Density-matrix bounds for HBeSH as the Be–H1 bond stretches, (8e, 8o)

The model geometry is planar Cs, with these bond lengths in Å: Be–S 1.92; Be–H1 1.33; S–H2 1.35. Angles: S–Be–H1 180°, H2–S–Be 92°. From there Be–H1 is set to r = 1.1, 1.33, 1.6, 1.9, 2.3, 2.7 and 3.3 Å, the pieces moving rigidly. At each point H is the Coulomb Hamiltonian of 8 electrons in the 8 natural orbitals of a ¹A′ CASSCF/cc-pVDZ solution, with 7 inner orbitals (6 a′, 1 a″) kept full. This finite model is defined by its integrals in double precision, and its lower bounds say nothing about the continuum.

Orbitals at 1.33 Å (Cs labels; main atomic weights; outer means beyond the valence shells):
1 (a′): σ(Be–S, Be–H, S–H); S 3p 35%, H1 1s 25%, Be 2s 24%
2 (a″): S 3pπ
3 (a′): σ(Be–H1, S–H2); H1 1s 43%, S 3p 30%
4 (a′): on S; S 3p 76%, S 3s 13%
5 (a′): σ*(S–H2); S 3p 35%, H2 1s 35%, non-valence 13%
6 (a′): σ*(Be–S, Be–H1); Be 2s 30%, H1 1s 17%, Be 2p 10%, non-valence 26%
7 (a″): partly outer S d
8 (a′): partly outer

E(r) is H's lowest singlet eigenvalue, in millihartree (mEh) from −413.366 hartree. The correlation energy will mean its depth below the restricted Hartree–Fock solution of H that is reached from Φ, the closed-shell determinant of these orbitals with most weight in that state. How do the lower bounds hold up along this path, and do MP2 or coupled cluster fall below them?

Energy bounds are rounded outwards (lower ones down, upper ones up), and MP2, CCSD and CCSD(T) energies towards E. The bounds' gaps, and the percentages that follow, come from the printed numbers.

⟨H⟩ is linear in the one- and two-electron density matrices (the moments), so its minimum under conditions that every state obeys is a lower bound, here certified in interval arithmetic. The minimizing moments are called the optimum. With annihilators a, occupations n = a†a and their total N, ⟨B†B⟩ ≥ 0 for any linear combination B of monomials aa (D), a†a† (Q) or a†a (G). For aaa (T1) or a†aa (T2), the three-electron terms cancel in ⟨B†B + BB†⟩ ≥ 0. The moments are spin-invariant, and obey the sum rules ⟨X(N − 8)⟩ = ⟨XS_z⟩ = 0 for X = 1 or a†a.

Full CI gives the trial state Ψ (¹A′), which is numerically exact, so the gaps below are the lower bounds' own slack.
r | natural occupations | weight of Φ | correlation energy | E ≤
1.1 Å | 1.99 1.98 1.98 1.97 0.03 0.02 0.02 0.01 | 0.96 | 60.5 | −37.760
1.33 Å | 1.98 1.98 1.98 1.97 0.03 0.02 0.02 0.02 | 0.96 | 62.7 | −63.054
1.6 Å | 1.98 1.98 1.97 1.96 0.04 0.03 0.02 0.02 | 0.95 | 67.5 | −52.696
1.9 Å | 1.98 1.98 1.97 1.93 0.07 0.03 0.02 0.02 | 0.93 | 75.0 | −25.698
2.3 Å | 1.98 1.98 1.97 1.85 0.15 0.03 0.02 0.02 | 0.90 | 88.8 | 10.742
2.7 Å | 1.98 1.98 1.97 1.72 0.28 0.03 0.02 0.02 | 0.83 | 108 | 37.704
3.3 Å | 1.98 1.98 1.97 1.45 0.55 0.03 0.02 0.02 | 0.70 | 147 | 58.422

Lower bounds, with each gap as a share of the correlation energy:
r | DQ | DQG | DQG+T1 | DQG+T1+T2
1.1 Å | −225.2 (310%) | −43.82 (10%) | −39.096 (2.2%) | −37.844 (0.14%)
1.33 Å | −259.0 (313%) | −69.23 (9.9%) | −64.409 (2.2%) | −63.141 (0.14%)
1.6 Å | −267 (317%) | −58.99 (9.3%) | −54.113 (2.1%) | −52.787 (0.13%)
1.9 Å | −273 (330%) | −32.18 (8.6%) | −27.227 (2.0%) | −25.795 (0.13%)
2.3 Å | −321 (374%) | 3.94 (7.7%) | 9.033 (1.9%) | 10.637 (0.12%)
2.7 Å | −333 (343%) | 30.59 (6.6%) | 35.834 (1.7%) | 37.593 (0.10%)
3.3 Å | −328 (263%) | 51.14 (5.0%) | 56.470 (1.3%) | 58.308 (0.078%)
mean seconds | 0.2 | 0.4 | 0.8 | 5.9

Next is the DQG optimum, uncertified. An eigenvalue is the least value of a condition's mean square over B with coefficients of norm 1 (– if above −10⁻⁵).
r | DQG gap | largest difference from Ψ's occupations | T1 eigenvalue | T2 eigenvalue | gap closed by T1
1.1 Å | 6.06 | 0.0065 | −0.0055 | −0.0091 | 78%
1.33 Å | 6.176 | 0.0064 | −0.0056 | −0.0092 | 78%
1.6 Å | 6.294 | 0.0065 | −0.0058 | −0.0093 | 77%
1.9 Å | 6.482 | 0.0069 | −0.0060 | −0.0097 | 76%
2.3 Å | 6.802 | 0.0075 | −0.0063 | −0.012 | 75%
2.7 Å | 7.114 | 0.0082 | −0.0073 | −0.012 | 74%
3.3 Å | 7.282 | 0.0086 | −0.0082 | −0.011 | 73%

At 1.33 Å, Ψ has the leading weights |22220000⟩ 0.957, |22202000⟩ 0.0048, |20220020⟩ 0.0028 (digits are occupations of that point's natural orbitals, in order). The DQG optimum violates T1, for example on orbitals 1 [σ(Be–S, Be–H, S–H)], 3 [σ(Be–H1, S–H2)], 4 [on S] and 5 [σ*(S–H2)]. Take B₁ = a₅↑a₄↓a₁↑ and B₂ = a₅↑a₄↓a₃↑ (braces are anticommutators).
rounded mean of | Ψ | DQG
{B₁†, B₁} = n₁↑n₄↓n₅↑ + (1−n₁↑)(1−n₄↓)(1−n₅↑) = 1 − n₁↑ − n₄↓ − n₅↑ + n₁↑n₄↓ + n₁↑n₅↑ + n₄↓n₅↑ | 0.0048 | 0.0013
{B₂†, B₂} = n₃↑n₄↓n₅↑ + (1−n₃↑)(1−n₄↓)(1−n₅↑) | 0.0052 | 0.0010
{B₁†, B₂} = [n₄↓n₅↑ − (1−n₄↓)(1−n₅↑)]a†₁↑a₃↑ = −(1 − n₄↓ − n₅↑)a†₁↑a₃↑ | −0.0027 | −0.0029
In the last column the cross term's size exceeds the Cauchy–Schwarz limit √(0.0013×0.0010) = 0.0011. For B = B₁ + B₂, ⟨B†B + BB†⟩ = 0.0013 + 0.0010 − 2×0.0029 = −0.0035, against 0.0046 in Ψ. Alone, this 2×2 block gives E ≥ −69.12, closing 1.8% of the gap.

That optimum also violates T2, for example on orbitals 2 [S 3pπ], 4 [on S], 5 [σ*(S–H2)] and 7 [partly outer S d]. Take B₁ = a†₇↓a₇↑a₄↑ and B₂ = a†₅↓a₇↑a₂↑.
rounded mean of | Ψ | DQG
{B₁†, B₁} = n₄↑n₇↑(1−n₇↓) + (1−n₄↑)(1−n₇↑)n₇↓ = n₇↓ + n₄↑n₇↑ − n₄↑n₇↓ − n₇↑n₇↓ | 0.0037 | 0.0031
{B₂†, B₂} = n₂↑(1−n₅↓)n₇↑ + (1−n₂↑)n₅↓(1−n₇↑) | 0.0030 | 0.0001
{B₁†, B₂} = −[n₇↑ + (1−n₇↑)]a†₄↑a†₅↓a₇↓a₂↑ = −a†₄↑a†₅↓a₇↓a₂↑ | −0.0014 | −0.0019
In the last column the cross term's size exceeds the Cauchy–Schwarz limit √(0.0031×0.0001) = 0.0006. For B = B₁ + 2B₂, ⟨B†B + BB†⟩ = 0.0031 + 4×0.0001 − 4×0.0019 = −0.0041, against 0.0101 in Ψ. Alone, this 2×2 block gains next to nothing.

At 3.3 Å, where the DQG gap is largest in mEh, Ψ has the leading weights |22220000⟩ 0.699, |22202000⟩ 0.267, |12120011⟩ 0.0037. The DQG optimum violates T1, for example on orbitals 2 [σ(Be–S, S–H2)], 3 [on S] and 6 [σ*(S–H2)]. For B = a₆↑a₃↑a₂↑, {B†, B} = n₂↑n₃↑n₆↑ + (1−n₂↑)(1−n₃↑)(1−n₆↑) = 1 − n₂↑ − n₃↑ − n₆↑ + n₂↑n₃↑ + n₂↑n₆↑ + n₃↑n₆↑ has the mean 0.001 in Ψ, but −0.002 in that optimum. Alone, this inequality gives E ≥ 51.42, closing 3.8% of the gap.

That optimum also violates T2, for example on orbitals 1 [S 3pπ], 4 [σ(Be–H1)], 5 [σ*(Be–H1)] and 7 [partly outer]. Take B₁ = a†₄↓a₅↓a₁↑ and B₂ = a†₄↓a₇↓a₄↑.
rounded mean of | Ψ | DQG
{B₁†, B₁} = n₁↑(1−n₄↓)n₅↓ + (1−n₁↑)n₄↓(1−n₅↓) = n₄↓ − n₁↑n₄↓ + n₁↑n₅↓ − n₄↓n₅↓ | 0.2800 | 0.2796
{B₂†, B₂} = n₄↑(1−n₄↓)n₇↓ + (1−n₄↑)n₄↓(1−n₇↓) | 0.0003 | 0.0002
{B₁†, B₂} = [(1−n₄↓) + n₄↓]a†₁↑a†₅↓a₇↓a₄↑ = a†₁↑a†₅↓a₇↓a₄↑ | 0.0025 | 0.0242
In the last column the cross term's size exceeds the Cauchy–Schwarz limit √(0.2796×0.0002) = 0.0075. For B = B₁ − 8B₂, ⟨B†B + BB†⟩ = 0.2796 + 64×0.0002 − 16×0.0242 = −0.0948, against 0.2592 in Ψ. Alone, this 2×2 block gives E ≥ 51.19, closing 0.7% of the gap.

MP2, CCSD (iterated from the CISD amplitudes) and CCSD(T) are floating-point values for the same H, on the restricted Hartree–Fock solution that Φ relaxes to.
r | HOMO–LUMO gap (hartree) | MP2 | CCSD | CCSD(T)
1.1 Å | 0.72 | −24.2 | −37.589 | −37.661
1.33 Å | 0.72 | −48.2 | −62.883 | −62.955
1.6 Å | 0.71 | −35.4 | −52.515 | −52.593
1.9 Å | 0.64 | −4.3 | −25.500 | −25.590
2.3 Å | 0.49 | 40.0 | 11.00 | 10.858
2.7 Å | 0.38 | 78.3 | 38.05 | 37.815
3.3 Å | 0.27 | 118.8 | 58.93 | 58.433
All the values shown lie above the upper bounds, and so above E.

One point's lower bound and another's upper bound enclose E(3.3 Å) − E(1.33 Å), which the trial energies put at 121.476.
conditions | at least | at most | width over that
DQG | 51.14 − (−63.054) = 114.194 | 58.422 − (−69.23) = 127.652 | 11%
DQG+T1 | 56.470 − (−63.054) = 119.524 | 58.422 − (−64.409) = 122.831 | 2.7%
DQG+T1+T2 | 58.308 − (−63.054) = 121.362 | 58.422 − (−63.141) = 121.563 | 0.17%
DQG proves that 1.33 Å is the lowest of these points in this orbital space, whereas DQ cannot rule out 1.1 Å, 1.6 Å, 1.9 Å, 2.3 Å, 2.7 Å or 3.3 Å.